An exotic atom with two p̄, three K⁻ and one π⁻ around a charge 6

Two p̄, three K⁻ and one π⁻, with masses rounded to 6.7, 7/2 and 1, move in the continuum around a fixed point charge, with Coulomb forces alone: H = Σ (pᵢ²/(2mᵢ) − 6/rᵢ) + Σ 1/rᵢⱼ. The p̄ are spin-½ fermions. The K⁻ are bosons. Bound the lowest energy E.

Final and intermediate bounds are rounded outwards (lower ones down, upper ones up). Gaps come from the printed bounds.

1. No repulsion. The 1s orbitals have exponents 40.2, 21 and 6 and energies −120.6, −63 and −18, so E ≥ −2·120.6 − 3·63 − 18 = −448.2.

2. Pair projections. By Cauchy–Schwarz, 1/rᵢⱼ is at least 1/⟨rᵢⱼ⟩ times the projector on both being in 1s. For 1s exponents a and b, ⟨r⟩ = 3/(2a) + 3/(2b) − (3a² + 7ab + 3b²)/(2(a + b)³). With lengths in units of 1/6:
p̄p̄: ⟨r⟩ = 35/(16·6.7) ≤ 0.3265, and 6/0.3265 ≥ 18.37
p̄K⁻: ⟨r⟩ = 3/13.4 + 3/7 − (3·6.7² + 7·6.7·(7/2) + 3·(7/2)²)/(2·10.2³) ≤ 0.4944, and 6/0.4944 ≥ 12.13
p̄π⁻: ⟨r⟩ = 3/13.4 + 3/2 − (3·6.7² + 7·6.7 + 3·1²)/(2·7.7³) ≤ 1.522, and 6/1.522 ≥ 3.94
K⁻K⁻: ⟨r⟩ = 35/(16·(7/2)) = 0.625, and 6/0.625 = 9.6
K⁻π⁻: ⟨r⟩ = 3/7 + 3/2 − (3·(7/2)² + 7·(7/2) + 3·1²)/(2·(9/2)³) ≤ 1.577, and 6/1.577 ≥ 3.80
Leaving 1s costs at least 90.4 for p̄, 47.2 for K⁻ and 13.5 for π⁻. The projectors commute, so it's enough to list the extra energy by how many of each species stay in 1s:
(2, 3, 1): 18.37 + 6·12.13 + 2·3.94 + 3·9.6 + 3·3.80 = 139.23
(2, 3, 0): 13.5 + 18.37 + 6·12.13 + 3·9.6 = 133.45
(2, 2, 1): 47.2 + 18.37 + 4·12.13 + 2·3.94 + 9.6 + 2·3.80 = 139.17
(2, 2, 0): 47.2 + 13.5 + 18.37 + 4·12.13 + 9.6 = 137.19
(2, 1, 1): 2·47.2 + 18.37 + 2·12.13 + 2·3.94 + 3.80 = 148.71
(2, 1, 0): 2·47.2 + 13.5 + 18.37 + 2·12.13 = 150.53
(1, 3, 1): 90.4 + 3·12.13 + 3.94 + 3·9.6 + 3·3.80 = 170.93
(1, 3, 0): 90.4 + 13.5 + 3·12.13 + 3·9.6 = 169.09
(1, 2, 1): 90.4 + 47.2 + 2·12.13 + 3.94 + 9.6 + 2·3.80 = 183
In all other cases the excitations alone cost more than the first row. The least is at (2, 3, 0), so E ≥ −448.2 + 133.45 = −1259/4 ≥ −314.8.

3. A trial state. The orbital e^(−ar) has ⟨p²⟩ = a² and ⟨1/r⟩ = a, and repels e^(−br) by ab(a² + 3ab + b²)/(a + b)³. Use e^(−37r) for p̄, e^(−14r) for K⁻ and e^(−r) for π⁻, with opposite spins for the two p̄.
p̄: 37²/13.4 − 6·37 ≤ −119.8
K⁻: 14²/7 − 6·14 = −56
π⁻: 1²/2 − 6 = −5.5
p̄p̄: ⟨1/r⟩ = 5·37/8 ≤ 23.13
p̄K⁻: ⟨1/r⟩ = 37·14·(37² + 3·37·14 + 14²)/51³ ≤ 12.18
p̄π⁻: ⟨1/r⟩ = 37·(37² + 3·37 + 1²)/38³ ≤ 1.00
K⁻K⁻: ⟨1/r⟩ = 5·14/8 = 8.75
K⁻π⁻: ⟨1/r⟩ = 14·(14² + 3·14 + 1²)/15³ ≤ 1.00
E ≤ −2·119.8 − 3·56 − 5.5 + 23.13 + 6·12.18 + 2 + 3·8.75 + 3 ≤ −285.6.

Result: −314.8 ≤ E ≤ −285.6. The gap is 18.0% of the trial energy's rise above step 1, 162.6. The trial orbitals correspond to charges of about 5.52 for p̄, 4.00 for K⁻ and 1.00 for π⁻. Step 2 is limited by the escape of one π⁻ from 1s, which saves 5.78 against (2, 3, 1).

Second case. Two p̄, three K⁻ and one π⁻, with masses rounded to 6.7, 7/2 and 1, move in the continuum around a fixed point charge, with Coulomb forces alone: H = Σ (pᵢ²/(2mᵢ) − 8/rᵢ) + Σ 1/rᵢⱼ.

1. No repulsion. The 1s orbitals have exponents 53.6, 28 and 8 and energies −214.4, −112 and −32, so E ≥ −2·214.4 − 3·112 − 32 = −796.8.

2. Pair projections. With lengths in units of 1/8:
p̄p̄: ⟨r⟩ = 35/(16·6.7) ≤ 0.3265, and 8/0.3265 ≥ 24.50
p̄K⁻: ⟨r⟩ = 3/13.4 + 3/7 − (3·6.7² + 7·6.7·(7/2) + 3·(7/2)²)/(2·10.2³) ≤ 0.4944, and 8/0.4944 ≥ 16.18
p̄π⁻: ⟨r⟩ = 3/13.4 + 3/2 − (3·6.7² + 7·6.7 + 3·1²)/(2·7.7³) ≤ 1.522, and 8/1.522 ≥ 5.25
K⁻K⁻: ⟨r⟩ = 35/(16·(7/2)) = 0.625, and 8/0.625 = 12.8
K⁻π⁻: ⟨r⟩ = 3/7 + 3/2 − (3·(7/2)² + 7·(7/2) + 3·1²)/(2·(9/2)³) ≤ 1.577, and 8/1.577 ≥ 5.07
Leaving 1s costs at least 160.8 for p̄, 84 for K⁻ and 24 for π⁻.
(2, 3, 1): 24.50 + 6·16.18 + 2·5.25 + 3·12.8 + 3·5.07 = 185.69
(2, 3, 0): 24 + 24.50 + 6·16.18 + 3·12.8 = 183.98
(2, 2, 1): 84 + 24.50 + 4·16.18 + 2·5.25 + 12.8 + 2·5.07 = 206.66
(2, 2, 0): 84 + 24 + 24.50 + 4·16.18 + 12.8 = 210.02
(2, 1, 1): 2·84 + 24.50 + 2·16.18 + 2·5.25 + 5.07 = 240.43
(1, 3, 1): 160.8 + 3·16.18 + 5.25 + 3·12.8 + 3·5.07 = 268.2
(1, 3, 0): 160.8 + 24 + 3·16.18 + 3·12.8 = 271.74
In all other cases the excitations alone cost more than the first row. The least is at (2, 3, 0), so E ≥ −796.8 + 183.98 ≥ −612.9.

3. A trial state. Use e^(−50r) for p̄, e^(−21r) for K⁻ and e^(−3r) for π⁻, with opposite spins for the two p̄.
p̄: 50²/13.4 − 8·50 ≤ −213.4
K⁻: 21²/7 − 8·21 = −105
π⁻: 3²/2 − 8·3 = −19.5
p̄p̄: ⟨1/r⟩ = 5·50/8 = 31.25
p̄K⁻: ⟨1/r⟩ = 50·21·(50² + 3·50·21 + 21²)/71³ ≤ 17.87
p̄π⁻: ⟨1/r⟩ = 50·3·(50² + 3·50·3 + 3²)/53³ ≤ 2.99
K⁻K⁻: ⟨1/r⟩ = 5·21/8 ≤ 13.13
K⁻π⁻: ⟨1/r⟩ = 21·3·(21² + 3·21·3 + 3²)/24³ ≤ 2.92
E ≤ −2·213.4 − 3·105 − 19.5 + 31.25 + 6·17.87 + 2·2.99 + 3·13.13 + 3·2.92 = −568.7.

Result: −612.9 ≤ E ≤ −568.7. The gap is 19.4% of the trial energy's rise above step 1, 228.1. The trial orbitals correspond to charges of about 7.46 for p̄, 6.00 for K⁻ and 3.00 for π⁻. Step 2 is limited by the escape of one π⁻ from 1s, which saves 1.71 against (2, 3, 1).

Third case. Two p̄, three K⁻ and one π⁻, with masses rounded to 6.7, 7/2 and 1, move in the continuum around a fixed point charge, with Coulomb forces alone: H = Σ (pᵢ²/(2mᵢ) − 30/rᵢ) + Σ 1/rᵢⱼ.

1. No repulsion. The 1s orbitals have exponents 201, 105 and 30 and energies −3015, −1575 and −450, so E ≥ −2·3015 − 3·1575 − 450 = −11205.

2. Pair projections. With lengths in units of 1/30:
p̄p̄: ⟨r⟩ = 35/(16·6.7) ≤ 0.3265, and 30/0.3265 ≥ 91.8
p̄K⁻: ⟨r⟩ = 3/13.4 + 3/7 − (3·6.7² + 7·6.7·(7/2) + 3·(7/2)²)/(2·10.2³) ≤ 0.4944, and 30/0.4944 ≥ 60.6
p̄π⁻: ⟨r⟩ = 3/13.4 + 3/2 − (3·6.7² + 7·6.7 + 3·1²)/(2·7.7³) ≤ 1.522, and 30/1.522 ≥ 19.7
K⁻K⁻: ⟨r⟩ = 35/(16·(7/2)) = 0.625, and 30/0.625 = 48
K⁻π⁻: ⟨r⟩ = 3/7 + 3/2 − (3·(7/2)² + 7·(7/2) + 3·1²)/(2·(9/2)³) ≤ 1.577, and 30/1.577 ≥ 19.0
Leaving 1s costs at least 2261 for p̄, 1181 for K⁻ and 337 for π⁻.
(2, 3, 1): 91.8 + 6·60.6 + 2·19.7 + 3·48 + 3·19.0 = 695.8
(2, 3, 0): 337 + 91.8 + 6·60.6 + 3·48 = 936.4
(2, 2, 1): 1181 + 91.8 + 4·60.6 + 2·19.7 + 48 + 2·19.0 = 1640.6
(1, 3, 1): 2261 + 3·60.6 + 19.7 + 3·48 + 3·19.0 = 2663.5
In all other cases the excitations alone cost more than the first row. The least is at (2, 3, 1), so E ≥ −11205 + 695.8 ≥ −10510.

3. A trial state. Use e^(−197r) for p̄, e^(−100r) for K⁻ and e^(−26r) for π⁻, with opposite spins for the two p̄.
p̄: 197²/13.4 − 30·197 ≤ −3013
K⁻: 100²/7 − 30·100 ≤ −1571
π⁻: 26²/2 − 30·26 = −442
p̄p̄: ⟨1/r⟩ = 5·197/8 ≤ 123.2
p̄K⁻: ⟨1/r⟩ = 197·100·(197² + 3·197·100 + 100²)/297³ ≤ 81.2
p̄π⁻: ⟨1/r⟩ = 197·26·(197² + 3·197·26 + 26²)/223³ ≤ 25.4
K⁻K⁻: ⟨1/r⟩ = 5·100/8 = 62.5
K⁻π⁻: ⟨1/r⟩ = 100·26·(100² + 3·100·26 + 26²)/126³ ≤ 24.1
E ≤ −2·3013 − 3·1571 − 442 + 123.2 + 6·81.2 + 2·25.4 + 3·62.5 + 3·24.1 = −10260.

Result: −10510 ≤ E ≤ −10260. The gap is 26.5% of the trial energy's rise above step 1, 945. The trial orbitals correspond to charges of about 29.4 for p̄, 28.6 for K⁻ and 26.0 for π⁻.